Two-electron density-matrix bounds for BeNH₂ with Be–N at 1.8 Å, (9e, 10o)

The model geometry is planar C2v, with these bond lengths in Å: Be–N 1.51; each N–H 1.02. Angle: H1–N–H2 109°. From there Be–N is set to 1.8 Å, the pieces moving rigidly. H is the Coulomb Hamiltonian of 9 electrons in the 10 natural orbitals of a ²A₁ CASSCF/def2-SVP solution, with 2 inner orbitals (2 a₁) kept full. This finite model is defined by its integrals in double precision, and its lower bounds say nothing about the continuum.

Orbitals (C2v labels; main atomic weights; outer means beyond the valence shells):
1 (a₁): σ(N–H); N 2s 63%, H 1s 32%
2 (b₂): σ(N–H); N 2p 60%, H 1s 39%
3 (a₁): σ(Be–N); N 2p 69%, Be 2s 13%
4 (b₁): N 2pπ
5 (a₁): on Be; Be 2s 70%, Be 2p 25%
6 (b₁): partly outer N p
7 (a₁): σ*(Be–N); Be 2p 48%, N 2p 19%, non-valence 13%
8 (b₂): σ*(N–H); H 1s 56%, N 2p 36%
9 (a₁): σ*(Be–N, N–H); H 1s 48%, N 2s 26%
10 (b₂): outer

The determinant Φ with occupations |2222100000⟩ and unpaired spins up lies at −70.1482 hartree. E is H's lowest doublet eigenvalue, in millihartree (mEh) from there, and −E will be called the correlation energy. How closely does each positivity condition bound E, and what does it forbid?

Energy bounds are rounded outwards (lower ones down, upper ones up). The gaps and percentages that follow come from the printed numbers, and are rounded down where marked ≥.

⟨H⟩ is linear in the one- and two-electron density matrices (the moments), so its minimum under conditions that every state obeys is a lower bound, here certified in interval arithmetic. The minimizing moments are called the optimum. With annihilators a, occupations n = a†a and their total N, ⟨B†B⟩ ≥ 0 for any linear combination B of monomials aa (D), a†a† (Q) or a†a (G). For aaa (T1) or a†aa (T2), the three-electron terms cancel in ⟨B†B + BB†⟩ ≥ 0. With S_z = S = 1/2, the sum rules are ⟨X(N↑ − 5)⟩ = ⟨X(N↓ − 4)⟩ = ⟨XS₊⟩ = 0 for X = 1 or a†a. They fix 10 ↑↑, 20 ↑↓ and 6 ↓↓ electron pairs, and 10, 30 and 15 hole pairs. The 2,144 distinct moments fill blocks of these sizes.
operators | A₁ | A₂ | B₁ | B₂
D, Q, ΔS_z = 0 | 38 | 12 | 20 | 30
D, Q, ΔS_z = ±1 | 14 | 6 | 10 | 15
G, ΔS_z = 0 | 76 | 24 | 40 | 60
G, ΔS_z = ±1 | 38 | 12 | 20 | 30
T1, ΔS_z = ±1/2 | 135 | 90 | 96 | 129
T1, ΔS_z = ±3/2 | 30 | 30 | 26 | 34
T2, ΔS_z = ±1/2 | 455 | 270 | 308 | 417
T2, ΔS_z = ±3/2 | 135 | 90 | 96 | 129

H couples Φ by V = 200 mEh to a function with occupations |2211111000⟩ that lies Δ = 1782 above it, so those two alone reach about Δ/2 − √(V² + Δ²/4) = −22. Full CI (7,084 ²A₁ functions) gives a state Ψ with the leading weights |2222100000⟩ 0.946, |2211111000⟩ 0.0068, |2220120000⟩ 0.0057, |1122100110⟩ 0.0046, |2121110100⟩ 0.0042, |1221110010⟩ 0.0042 and occupations 1.981, 1.972, 1.969, 1.968, 1.001, 0.031, 0.026, 0.025, 0.022, 0.005. Ψ proves E ≤ −126.191 and is numerically exact, so a lower bound's gap to that is its own slack. Among cheaper upper bounds, CISD (199 functions) gives −119.0, CISDT (1,037 functions) gives −119.4 and CISDTQ (3,013 functions) gives −125.98, with excitations counted by orbital occupations.

In the ladder, Pauli caps each spin orbital at one electron. An eigenvalue is the least value of a condition's mean square over B with coefficients of norm 1, and the last column has those below −10⁻⁵ of the next two conditions, at each optimum.
conditions | E ≥ | gap | gap over −E | seconds | eigenvalues
D | −5252 | 5125.809 | 4062% | 2.1 | Q −2.7, G −12
D+Pauli | −3810 | 3683.809 | 2919% | 2.6 | Q −1.0, G −4.8
DQ | −1198 | 1071.809 | 849% | 2.3 | G −2.4, T1 −0.39
DG | −152.3 | 26.109 | 21% | 3.4 | Q −0.027, T1 −0.027
DQG | −147.7 | 21.509 | 17% | 3.8 | T1 −0.0088, T2 −0.015
DQG+T1 | −134.53 | 8.339 | 6.6% | 7.0 | T2 −0.0030
DQG+T2 | −126.730 | 0.539 | 0.43% | 54 | –
DQG+T1+T2 | −126.730 | 0.539 | 0.43% | 60 | –

D alone lets orbital 1 [σ(N–H)] hold 4.11 electrons, and Pauli closes 28% of the D gap.

The D+Pauli optimum violates Q, for example on orbitals 1, 2 [σ(N–H)]. Take B₁ = a†₁↑a†₁↓ and B₂ = a†₂↑a†₂↓.
rounded mean of | Ψ | D+Pauli
B₁†B₁ = (1−n₁↑)(1−n₁↓) = 1 − n₁↑ − n₁↓ + n₁↑n₁↓ | 0.002 | 0.789
B₂†B₂ = (1−n₂↑)(1−n₂↓) = 1 − n₂↑ − n₂↓ + n₂↑n₂↓ | 0.007 | 0.228
B₁†B₂ = a₁↓a₁↑a†₂↑a†₂↓ = a†₂↑a†₂↓a₁↓a₁↑ | 0.003 | −1.453
In the last column the cross term's size exceeds the Cauchy–Schwarz limit √(0.789×0.228) = 0.424. For B = B₁ + B₂, ⟨B†B⟩ = 0.789 + 0.228 − 2×1.453 = −1.889, against 0.015 in Ψ. In all, Q closes 71% of the D+Pauli gap. Imposing this 2×2 block alone gives E ≥ −3649, or 6.2% of the gain from Q. All of Q on these 2 orbitals gives E ≥ −3531, or 11% of that gain.

The DQ optimum violates G, for example on orbitals 1 [σ(N–H)] and 9 [σ*(Be–N, N–H)]. Take B₁ = a†₉↑a₁↑ and B₂ = a†₁↓a₉↓.
rounded mean of | Ψ | DQ
B₁†B₁ = n₁↑(1−n₉↑) = n₁↑ − n₁↑n₉↑ | 0.986 | 0.198
B₂†B₂ = (1−n₁↓)n₉↓ = n₉↓ − n₁↓n₉↓ | 0.007 | −0.152
B₁†B₂ = a†₁↑a₉↑a†₁↓a₉↓ = a†₁↑a†₁↓a₉↓a₉↑ | −0.036 | −0.539
The last column's −0.152 for B₂ is already impossible, and the cross term makes it worse. For B = B₁ + B₂, ⟨B†B⟩ = 0.198 − 0.152 − 2×0.539 = −1.032, against 0.921 in Ψ. In all, G closes 98% of the DQ gap. Imposing this 2×2 block alone gives E ≥ −1184, or 1.3% of the gain from G. All of G on these 2 orbitals gives E ≥ −1176, or 2.1% of that gain.

The DG optimum violates Q, for example on orbitals 4 [N 2pπ] and 6 [partly outer N p]. Take B₁ = a†₆↑a†₆↓ and B₂ = a†₄↑a†₄↓.
rounded mean of | Ψ | DG
B₁†B₁ = (1−n₆↑)(1−n₆↓) = 1 − n₆↑ − n₆↓ + n₆↑n₆↓ | 0.9759 | 0.9760
B₂†B₂ = (1−n₄↑)(1−n₄↓) = 1 − n₄↑ − n₄↓ + n₄↑n₄↓ | 0.0073 | 0.0044
B₁†B₂ = a₆↓a₆↑a†₄↑a†₄↓ = a†₄↑a†₄↓a₆↓a₆↑ | −0.0774 | −0.0870
In the last column the cross term's size exceeds the Cauchy–Schwarz limit √(0.9760×0.0044) = 0.0655. For B = B₁ + 8B₂, ⟨B†B⟩ = 0.9760 + 64×0.0044 − 16×0.0870 = −0.1344, against 0.2047 in Ψ. In all, Q closes 18% of the DG gap. Imposing this 2×2 block alone gains next to nothing. All of Q on these 2 orbitals gains next to nothing.

The DQG optimum violates T1, for example on orbitals 4 [N 2pπ], 6 [partly outer N p] and 9 [σ*(Be–N, N–H)]. Take B₁ = a₉↓a₉↑a₆↓ and B₂ = a₆↓a₄↓a₄↑ (braces are anticommutators).
rounded mean of | Ψ | DQG
{B₁†, B₁} = n₆↓n₉↑n₉↓ + (1−n₆↓)(1−n₉↑)(1−n₉↓) = 1 − n₆↓ − n₉↑ − n₉↓ + n₆↓n₉↑ + n₆↓n₉↓ + n₉↑n₉↓ | 0.9694 | 0.9736
{B₂†, B₂} = n₄↑n₄↓n₆↓ + (1−n₄↑)(1−n₄↓)(1−n₆↓) | 0.0012 | −0.0006
{B₁†, B₂} = [n₆↓ + (1−n₆↓)]a†₉↑a†₉↓a₄↓a₄↑ = a†₉↑a†₉↓a₄↓a₄↑ | −0.0256 | −0.0426
The last column's −0.0006 for B₂ is already impossible, and the cross term makes it worse. For B = B₁ + 14B₂, ⟨B†B + BB†⟩ = 0.9736 − 196×0.0006 − 28×0.0426 = −0.3368, against 0.4878 in Ψ. In all, T1 closes 61% of the DQG gap. Imposing this 2×2 block alone gains next to nothing. All of T1 on these 3 orbitals gains next to nothing.

The DQG optimum violates T2, for example on orbitals 1, 2 [σ(N–H)], 4 [N 2pπ], 8 [σ*(N–H)] and 9 [σ*(Be–N, N–H)]. Take B₁ = a†₄↑a₉↓a₂↓ and B₂ = a†₄↑a₈↓a₁↓.
rounded mean of | Ψ | DQG
{B₁†, B₁} = n₂↓(1−n₄↑)n₉↓ + (1−n₂↓)n₄↑(1−n₉↓) = n₄↑ − n₂↓n₄↑ + n₂↓n₉↓ − n₄↑n₉↓ | 0.0121 | 0.0116
{B₂†, B₂} = n₁↓(1−n₄↑)n₈↓ + (1−n₁↓)n₄↑(1−n₈↓) | 0.0075 | 0.0011
{B₁†, B₂} = [(1−n₄↑) + n₄↑]a†₂↓a†₉↓a₈↓a₁↓ = a†₂↓a†₉↓a₈↓a₁↓ | 0.0075 | 0.0072
In the last column the cross term's size exceeds the Cauchy–Schwarz limit √(0.0116×0.0011) = 0.0036. For B = B₁ − 2B₂, ⟨B†B + BB†⟩ = 0.0116 + 4×0.0011 − 4×0.0072 = −0.0128, against 0.0121 in Ψ. In all, T2 closes 97% of the DQG gap. Imposing this 2×2 block alone gains next to nothing. All of T2 on these 5 orbitals gives E ≥ −146.3, or 6.7% of the gain from T2.

The DQG+T1 optimum violates T2, for example on orbitals 1, 2 [σ(N–H)], 3 [σ(Be–N)], 4 [N 2pπ] and 6 [partly outer N p]. Take B₁ = a†₂↑a₄↓a₂↓, B₂ = a†₃↑a₄↓a₃↓, B₃ = a†₁↑a₄↓a₁↓ and B₄ = a†₆↑a₆↓a₄↓.
rounded mean of | Ψ | DQG+T1
{B₁†, B₁} = (1−n₂↑)n₂↓n₄↓ + n₂↑(1−n₂↓)(1−n₄↓) = n₂↑ − n₂↑n₂↓ − n₂↑n₄↓ + n₂↓n₄↓ | 0.00673 | 0.00502
{B₂†, B₂} = (1−n₃↑)n₃↓n₄↓ + n₃↑(1−n₃↓)(1−n₄↓) | 0.00655 | 0.00473
{B₃†, B₃} = (1−n₁↑)n₁↓n₄↓ + n₁↑(1−n₁↓)(1−n₄↓) | 0.00520 | 0.00433
{B₄†, B₄} = n₄↓(1−n₆↑)n₆↓ + (1−n₄↓)n₆↑(1−n₆↓) | 0.00212 | 0.00211
{B₁†, B₂} = [n₄↓ + (1−n₄↓)]a†₂↓a†₃↑a₃↓a₂↑ = a†₂↓a†₃↑a₃↓a₂↑ | −0.00146 | −0.00157
{B₁†, B₃} = [n₄↓ + (1−n₄↓)]a†₁↑a†₂↓a₂↑a₁↓ = a†₁↑a†₂↓a₂↑a₁↓ | −0.00210 | −0.00228
{B₁†, B₄} = −[n₄↓ + (1−n₄↓)]a†₂↓a†₆↑a₆↓a₂↑ = −a†₂↓a†₆↑a₆↓a₂↑ | −0.00066 | −0.00128
{B₂†, B₃} = [n₄↓ + (1−n₄↓)]a†₁↑a†₃↓a₃↑a₁↓ = a†₁↑a†₃↓a₃↑a₁↓ | −0.00147 | −0.00162
{B₂†, B₄} = −[n₄↓ + (1−n₄↓)]a†₃↓a†₆↑a₆↓a₃↑ = −a†₃↓a†₆↑a₆↓a₃↑ | −0.00112 | −0.00163
{B₃†, B₄} = −[n₄↓ + (1−n₄↓)]a†₁↓a†₆↑a₆↓a₁↑ = −a†₁↓a†₆↑a₆↓a₁↑ | −0.00071 | −0.00090
For B = B₁ + B₂ + B₃ + B₄, the last column gives ⟨B†B + BB†⟩ = 0.00502 + 0.00473 + 0.00433 + 0.00211 − 2×0.00157 − 2×0.00228 − 2×0.00128 − 2×0.00162 − 2×0.00163 − 2×0.00090 = −0.00237, against 0.00556 in Ψ. In all, T2 closes 94% of the DQG+T1 gap. Imposing this 4×4 block alone gives E ≥ −134.50, or 0.4% of the gain from T2. All of T2 on these 5 orbitals gives E ≥ −134.47, or 0.8% of that gain.

The optima's moments, here and above, are uncertified. In this selection, n with no arrow counts both spins, and S is an orbital's spin.
rounded mean of | Ψ | DQG+T1+T2 | DQG+T1 | DQG | DQ
n₁ | 1.981 | 1.981 | 1.980 | 1.975 | 1.433
n₂ | 1.972 | 1.971 | 1.969 | 1.968 | 1.401
n₃ | 1.969 | 1.969 | 1.966 | 1.964 | 1.371
n₄ | 1.968 | 1.967 | 1.960 | 1.957 | 1.311
n₅ | 1.001 | 1.001 | 1.004 | 1.002 | 1.003
n₆ | 0.031 | 0.031 | 0.033 | 0.036 | 0.482
n₇ | 0.026 | 0.027 | 0.028 | 0.031 | 0.578
n₈ | 0.025 | 0.025 | 0.027 | 0.030 | 0.585
n₉ | 0.022 | 0.023 | 0.026 | 0.027 | 0.621
n₁₀ | 0.005 | 0.005 | 0.007 | 0.011 | 0.215
a†₆↑a†₆↓a₄↓a₄↑ | −0.077 | −0.078 | −0.082 | −0.077 | −0.582
a†₈↑a†₈↓a₂↓a₂↑ | −0.065 | −0.065 | −0.068 | −0.068 | −0.348
a†₇↑a†₇↓a₃↓a₃↑ | −0.064 | −0.064 | −0.067 | −0.063 | −0.386
S₄·S₆ | −0.010 | −0.010 | −0.010 | −0.010 | 0.328
S₃·S₇ | −0.008 | −0.008 | −0.008 | −0.008 | 0.208

So −126.730 ≤ E ≤ −126.191. CISD provably holds at least 119.0/147.7 ≥ 80.5% of the correlation energy by DQG, and 119.0/126.730 ≥ 93.9% by DQG+T1+T2.